Testing ten moments of two boson modes

The a are boson annihilation operators. Does any state have these means?
  (a) ⟨a₁†a₁⟩ = 0.2, ⟨a₂†a₂⟩ = 0.8, ⟨a₂†a₁²⟩ = −0.1, ⟨a₂†²a₁⟩ = 0, ⟨a₁†²a₁²⟩ = 0.1, ⟨a₂†a₁a₂⟩ = −0.32, ⟨a₁†a₁a₂²⟩ = 0, ⟨a₁†a₁²a₂⟩ = 0, ⟨a₁†a₂†a₁²⟩ = −0.1, ⟨a₁†a₂†a₁a₂⟩ = 0.16
  (b) ⟨a₁†a₁⟩ = 0.7, ⟨a₂†a₂⟩ = 0.8, ⟨a₂†a₁²⟩ = 0.3, ⟨a₂†²a₁⟩ = −0.2, ⟨a₁†²a₁²⟩ = 0.4, ⟨a₂†a₁a₂⟩ = 0.4, ⟨a₁†a₁a₂²⟩ = −0.2, ⟨a₁†a₁²a₂⟩ = −0.1, ⟨a₁†a₂†a₁²⟩ = −0.1, ⟨a₁†a₂†a₁a₂⟩ = 0.3
  (c) ⟨a₁†a₁⟩ = 1.05, ⟨a₂†a₂⟩ = 0.45, ⟨a₂†a₁²⟩ = 0.4, ⟨a₂†²a₁⟩ = 0.2, ⟨a₁†²a₁²⟩ = 0.8, ⟨a₂†a₁a₂⟩ = 0.1, ⟨a₁†a₁a₂²⟩ = 0, ⟨a₁†a₁²a₂⟩ = 0, ⟨a₁†a₂†a₁²⟩ = −0.2, ⟨a₁†a₂†a₁a₂⟩ = 0.05
  (d) ⟨a₁†a₁⟩ = 0.6, ⟨a₂†a₂⟩ = 0.7, ⟨a₂†a₁²⟩ = 0.2, ⟨a₂†²a₁⟩ = 0.2, ⟨a₁†²a₁²⟩ = 0.5, ⟨a₂†a₁a₂⟩ = −0.2, ⟨a₁†a₁a₂²⟩ = 0, ⟨a₁†a₁²a₂⟩ = 0.2, ⟨a₁†a₂†a₁²⟩ = −0.2, ⟨a₁†a₂†a₁a₂⟩ = 0.1

(a) For A = x₁·a₂ + x₂·a₁² + x₃·a₂†a₁ + x₄·a₁a₂ with real x, every state has ⟨A†A⟩ = xᵀMx ≥ 0. Here Mᵢⱼ is the real part of ⟨Oᵢ†Oⱼ⟩, for the operators O in A. The given means are real, so the adjoint of each operator has the same mean:
  M₁₁ = ⟨a₂†a₂⟩; M₁₂ = ⟨a₂†a₁²⟩; M₁₃ = ⟨a₂†²a₁⟩; M₁₄ = ⟨a₂†a₁a₂⟩
  M₂₂ = ⟨a₁†²a₁²⟩; M₂₃ = ⟨a₁†a₁²a₂⟩; M₂₄ = ⟨a₁†a₂†a₁²⟩
  M₃₃ = ⟨a₁†a₁⟩ + ⟨a₁†a₂†a₁a₂⟩; M₃₄ = ⟨a₁†a₁a₂²⟩
  M₄₄ = ⟨a₁†a₂†a₁a₂⟩
With the given numbers, M = [[0.8, −0.1, 0, −0.32], [−0.1, 0.1, 0, −0.1], [0, 0, 0.36, 0], [−0.32, −0.1, 0, 0.16]]. No principal 2 × 2 minor is negative. Completing squares,
  50xᵀMx = 18x₃² + 5(−x₁ + x₂ − x₄)² + 3(−7x₁ + x₄)² − 112x₁².

The squared forms are independent, so a negative coefficient makes xᵀMx negative for some x, and no state has these means. For example, A = a₂ + 2a₁a₂ + a₁² demands ⟨a₂†a₂⟩ + 4⟨a₂†a₁a₂⟩ + 2⟨a₂†a₁²⟩ + 4⟨a₁†a₂†a₁a₂⟩ + 4⟨a₁†a₂†a₁²⟩ + ⟨a₁†²a₁²⟩ ≥ 0, but 0.8 + 4·(−0.32) + 2·(−0.1) + 4·0.16 + 4·(−0.1) + 0.1 = −0.34.

(b) With the given numbers, M = [[0.8, 0.3, −0.2, 0.4], [0.3, 0.4, −0.1, −0.1], [−0.2, −0.1, 1, −0.2], [0.4, −0.1, −0.2, 0.3]]. Completing squares,
  10xᵀMx = (1/3)(4x₁ − x₂ − 2x₃ + 3x₄)² + (1/24)(8x₁ + 13x₂ + 2x₃)² + (1/136)(−11x₂ + 34x₃)² − (145/34)x₂².

No state has these means: A = a₂ − a₁a₂ − a₁² demands ⟨a₂†a₂⟩ − 2⟨a₂†a₁a₂⟩ − 2⟨a₂†a₁²⟩ + ⟨a₁†a₂†a₁a₂⟩ + 2⟨a₁†a₂†a₁²⟩ + ⟨a₁†²a₁²⟩ ≥ 0, but 0.8 − 2·0.4 − 2·0.3 + 0.3 + 2·(−0.1) + 0.4 = −0.1.

(c) With the given numbers, M = [[0.45, 0.4, 0.2, 0.1], [0.4, 0.8, 0, −0.2], [0.2, 0, 1.1, 0], [0.1, −0.2, 0, 0.05]]. Completing squares,
  20xᵀMx = (2/11)(2x₁ + 11x₃)² + (2x₁ − 4x₂ + x₄)² + (1/517)(47x₁ + 176x₂)² − (2816/47)x₂².

No state has these means: A = a₂ − 2a₁a₂ − a₁² demands ⟨a₂†a₂⟩ − 4⟨a₂†a₁a₂⟩ − 2⟨a₂†a₁²⟩ + 4⟨a₁†a₂†a₁a₂⟩ + 4⟨a₁†a₂†a₁²⟩ + ⟨a₁†²a₁²⟩ ≥ 0, but 0.45 − 4·0.1 − 2·0.4 + 4·0.05 + 4·(−0.2) + 0.8 = −0.55.

(d) With the given numbers, M = [[0.7, 0.2, 0.2, −0.2], [0.2, 0.5, 0.2, −0.2], [0.2, 0.2, 0.7, 0], [−0.2, −0.2, 0, 0.1]]. Completing squares,
  10xᵀMx = (−2x₁ − 2x₂ + x₄)² + (−2x₁ + x₂ + 2x₃)² + 3(2x₁ + x₃)² − 13x₁².

No state has these means: A = a₂ + 4a₁a₂ − a₂†a₁ + a₁² demands ⟨a₁†a₁⟩ + ⟨a₂†a₂⟩ + 8⟨a₂†a₁a₂⟩ − 2⟨a₂†²a₁⟩ + 2⟨a₂†a₁²⟩ − 8⟨a₁†a₁a₂²⟩ + 17⟨a₁†a₂†a₁a₂⟩ − 2⟨a₁†a₁²a₂⟩ + 8⟨a₁†a₂†a₁²⟩ + ⟨a₁†²a₁²⟩ ≥ 0, but 0.6 + 0.7 + 8·(−0.2) − 2·0.2 + 2·0.2 + 17·0.1 − 2·0.2 + 8·(−0.2) + 0.5 = −0.1.